Temple's inequality by Wick ordering in two dimensions

(a) A particle in two dimensions has H = −∇² + V with V = x⁴/2 + x²y²/5 + y⁴/5 + x² (ħ²/2m = 1). E₀ is its lowest energy. Enclose E₀ from the mean and variance of H in a Gaussian.
(b) As in (a), with V = x⁴ + x²y²/5 + y⁴/5 + x².
(c) As in (a), with V = 2x⁴ + x²y²/5 + y⁴/5 + x².

Bounds are rounded outwards (lower ones down, upper ones up), and energy variances are rounded up. Gaps and percentages come from the rounded numbers as printed.

(a) The ground state is unchanged by every reversal of coordinates that keeps V; let E₁ be the next such level. With V₀ = x² + y²,
  V − V₀ = (1/2)(x² + y²/5)² + (9/50)(y² − 25/9)² − 25/18
V₀'s first such excited state is the one that grows as x² times its Gaussian, at 1 + 1 + 2 + 2 = 6, so E₁ ≥ 6 − 25/18 > 23/5 = ρ. If E₁ ≥ ρ, then (H − E₀)(H − ρ) ≥ 0, so a state of mean energy η < ρ and variance σ² gives Temple's bounds η − σ²/(ρ − η) ≤ E₀ ≤ η.

If a Gaussian φ² gives x the variance α, the Wick powers :x²: = x² − α, :x³: = x³ − 3αx and :x⁴: = x⁴ − 6αx² + 3α² are orthogonal, with ⟨(:xⁿ:)²⟩ = n!αⁿ. Mixed powers are their products. In them, the constant term of Hφ/φ is η and the rest gives σ².

Take φ = e^(−x² − y²/2), with variances (1/4, 1/2). Then
  Hφ/φ = x⁴/2 + x²y²/5 + y⁴/5 − 3x² − y² + 3
    = (1/2):x⁴: + (1/5):x²y²: + (1/5):y⁴: − (43/20):x²: − (7/20):y²: + 323/160
  σ² = (1/2)²(3/32) + (1/5)²(1/16) + (1/5)²(3/2) + (43/20)²(1/8) + (7/20)²(1/2) ≤ 0.725
with 80% of that from :x²:. So η = 323/160 and E₀ ≥ 323/160 − 0.725/(23/5 − 323/160) > 1.737.

Take φ = e^(−3x²/4 − y²/2), with variances (1/3, 1/2). Then
  Hφ/φ = x⁴/2 + x²y²/5 + y⁴/5 − 5x²/4 − y² + 5/2
    = (1/2):x⁴: + (1/5):x²y²: + (1/5):y⁴: − (3/20):x²: − (1/3):y²: + 29/15
  σ² = (1/2)²(8/27) + (1/5)²(1/9) + (1/5)²(3/2) + (3/20)²(2/9) + (1/3)²(1/2) ≤ 0.2
with 37% of that from :x⁴:. So η = 29/15 and E₀ ≥ 29/15 − 0.2/(23/5 − 29/15) = 223/120 > 1.858.

So 1.858 ≤ E₀ ≤ 1.934, a gap of 4.0% of the zero-point energy. Numerically (uncertified) E₀ ≈ 1.9040. On the same scale the lower bounds 1.737 and 1.858 miss it by 8.8% and 2.4%, and the upper bounds 2.019 and 1.934 by 6.0% and 1.6%.

(b) With V₀ = x² + y²,
  V − V₀ = (x² + y²/10)² + (19/100)(y² − 50/19)² − 25/19
V₀'s first such excited state is the one that grows as x² times its Gaussian, at 1 + 1 + 2 + 2 = 6, so E₁ ≥ 6 − 25/19 > 23/5 = ρ.

Take φ = e^(−x² − y²/2), with variances (1/4, 1/2). Then
  Hφ/φ = x⁴ + x²y²/5 + y⁴/5 − 3x² − y² + 3
    = :x⁴: + (1/5):x²y²: + (1/5):y⁴: − (7/5):x²: − (7/20):y²: + 169/80
  σ² = (3/32) + (1/5)²(1/16) + (1/5)²(3/2) + (7/5)²(1/8) + (7/20)²(1/2) ≤ 0.463
with 53% of that from :x²:. So η = 169/80 and E₀ ≥ 169/80 − 0.463/(23/5 − 169/80) > 1.926.

Take φ = e^(−5x²/6 − y²/2), with variances (3/10, 1/2). Then
  Hφ/φ = x⁴ + x²y²/5 + y⁴/5 − 16x²/9 − y² + 8/3
    = :x⁴: + (1/5):x²y²: + (1/5):y⁴: + (11/90):x²: − (17/50):y²: + 25/12
  σ² = (243/1250) + (1/5)²(9/100) + (1/5)²(3/2) + (11/90)²(9/50) + (17/50)²(1/2) ≤ 0.319
with 61% of that from :x⁴:. So η = 25/12 and E₀ ≥ 25/12 − 0.319/(23/5 − 25/12) = 88633/45300 > 1.956.

So 1.956 ≤ E₀ ≤ 2.084, a gap of 6.2% of the zero-point energy. Numerically (uncertified) E₀ ≈ 2.0490. On the same scale the lower bounds 1.926 and 1.956 miss it by 6.0% and 4.5%, and the upper bounds 2.113 and 2.084 by 3.1% and 1.7%.

(c) With V₀ = 4x² + y²,
  V − V₀ = 2(x² + y²/20 − 3/4)² + (39/200)(y² − 85/39)² − 80/39
V₀'s first such excited state is the one that grows as y² times its Gaussian, at 2 + 1 + 2 + 2 = 7, so E₁ ≥ 7 − 80/39 > 49/10 = ρ.

Take φ = e^(−x² − y²/2), with variances (1/4, 1/2). Then
  Hφ/φ = 2x⁴ + x²y²/5 + y⁴/5 − 3x² − y² + 3
    = 2:x⁴: + (1/5):x²y²: + (1/5):y⁴: + (1/10):x²: − (7/20):y²: + 23/10
  σ² = 2²(3/32) + (1/5)²(1/16) + (1/5)²(3/2) + (1/10)²(1/8) + (7/20)²(1/2) ≤ 0.5
with 75% of that from :x⁴:. So η = 23/10 and E₀ ≥ 23/10 − 0.5/(49/10 − 23/10) = 137/65 > 2.107.

So 2.107 ≤ E₀ ≤ 2.300, a gap of 8.5% of the zero-point energy. Numerically (uncertified) E₀ ≈ 2.2586. On the same scale the lower bound misses it by 6.7%, and the upper by 1.8%.